A particle in a convex heptagon

The vertices are A(4, 0), B(6, 2), C(6, 3), D(4, 4), E(1, 3), F(0, 2) and G(0, 1). Bound the lowest eigenvalue λ of the continuum −∇² with hard walls.

Bounds are rounded outwards (lower ones down, upper ones up), and mean energies are rounded up. Gaps and errors come from the printed bounds.

Each side has a linear function d that vanishes on it, and a point's distance from it is d/|∇d|.

side | function | length | value at (3, 2) | length/distance
AB | d₁ = y + 4 − x | 2√2 | 3 | 4/3
BC | d₂ = 6 − x | 1 | 3 | 1/3
CD | d₃ = 12 − x − 2y | √5 | 5 | 1
DE | d₄ = x + 8 − 3y | √10 | 5 | 2
EF | d₅ = x + 2 − y | √2 | 3 | 2/3
FG | d₆ = x | 1 | 3 | 1/3
GA | d₇ = x + 4y − 4 | √17 | 7 | 17/7

The area is S = 16, the perimeter P = 15.764, and the last column adds up to Q = 8.0952. As 7d₁ + 5d₄ + 2d₇ = 60, the inradius is R ≤ 60/(7√2 + 5√10 + 2√17) ≤ 1.767. With j = 2.4048255… the first zero of J₀, the classical inequalities for convex regions give:

name | inequality | bound
Hersch | λ ≥ (π/2R)² | 0.7902
Makai | λ ≥ (πP/4S)² | 0.5987
Faber–Krahn | λ ≥ πj²/S | 1.135
Pólya–Szegő | λ ≤ j²Q/2S | 1.464
Pólya | λ ≤ (πP/2S)² | 2.396

Next, |∇ψ|² = (1/5)(∂xψ + 2∂yψ)² + (1/5)(2∂xψ − ∂yψ)². The longest chords in these directions are (16/9)×(1, 2) (between D and (20/9, 4/9)) and 2×(2, −1) (between F and A). On a chord t×v, the squared derivative along v costs at least π²/t², so λ ≥ π²(81/1280 + 1/20) ≥ 1.118.

Barta's bound is the infimum of −∇²φ/φ for a positive φ. With φ = d₁^0.4 d₂^0.7 d₃^0.4 d₄^0.7 d₅^0.3 d₆^0.7 d₇^0.8 that ratio is

0.48/d₁² + 0.21/d₂² + 1.2/d₃² + 2.1/d₄² + 0.42/d₅² + 0.21/d₆² + 2.72/d₇² − 0.56/(d₁d₂) + 0.32/(d₁d₃) + 2.24/(d₁d₄) + 0.48/(d₁d₅) + 0.56/(d₁d₆) − 1.92/(d₁d₇) − 0.56/(d₂d₃) + 0.98/(d₂d₄) + 0.42/(d₂d₅) + 0.98/(d₂d₆) + 1.12/(d₂d₇) − 2.8/(d₃d₄) − 0.24/(d₃d₅) + 0.56/(d₃d₆) + 5.76/(d₃d₇) − 1.68/(d₄d₅) − 0.98/(d₄d₆) + 12.32/(d₄d₇) − 0.42/(d₅d₆) + 1.44/(d₅d₇) − 1.12/(d₆d₇).

Exact Bernstein coefficients on 18 triangles show it to be at least 0.905. At (3.3, 2.2), where d = (2.9, 2.7, 4.3, 4.7, 3.1, 3.3, 8.1), it is 0.9071. This bound is below Faber–Krahn's.

Crouzeix–Raviart elements prove λ₂ ≥ 2.57, so Temple's bound is mean − variance/(2.57 − mean). The trial states are d₁d₂d₃d₄d₅d₆d₇ times a polynomial. The mean energy and variance below belong to the polynomial that is best for Temple, and Rayleigh's upper bound has its own.

degree | terms | mean | variance | Temple | Rayleigh | gap/Rayleigh | time
0 | 1 | 1.523 | 0.98104 | 0.585 | 1.523 | 62% | 10 ms
1 | 3 | 1.449 | 0.676 | 0.845 | 1.408 | 40% | 10 ms
2 | 6 | 1.394 | 0.533 | 0.940 | 1.361 | 31% | 20 ms
4 | 15 | 1.384 | 0.343 | 1.094 | 1.345 | 19% | 30 ms
6 | 28 | 1.378 | 0.2565 | 1.162 | 1.341 | 13% | 40 ms
8 | 45 | 1.376 | 0.2103 | 1.199 | 1.33912 | 10% | 70 ms

Lehmann–Goerisch with 796 quintic finite-element functions gives 1.338139 ≤ λ ≤ 1.338143. Measured from the latter, Temple's error at degree 8 is about 140 times Rayleigh's. At E, with 153.4°, ψ grows as r^1.17, but these polynomials as r².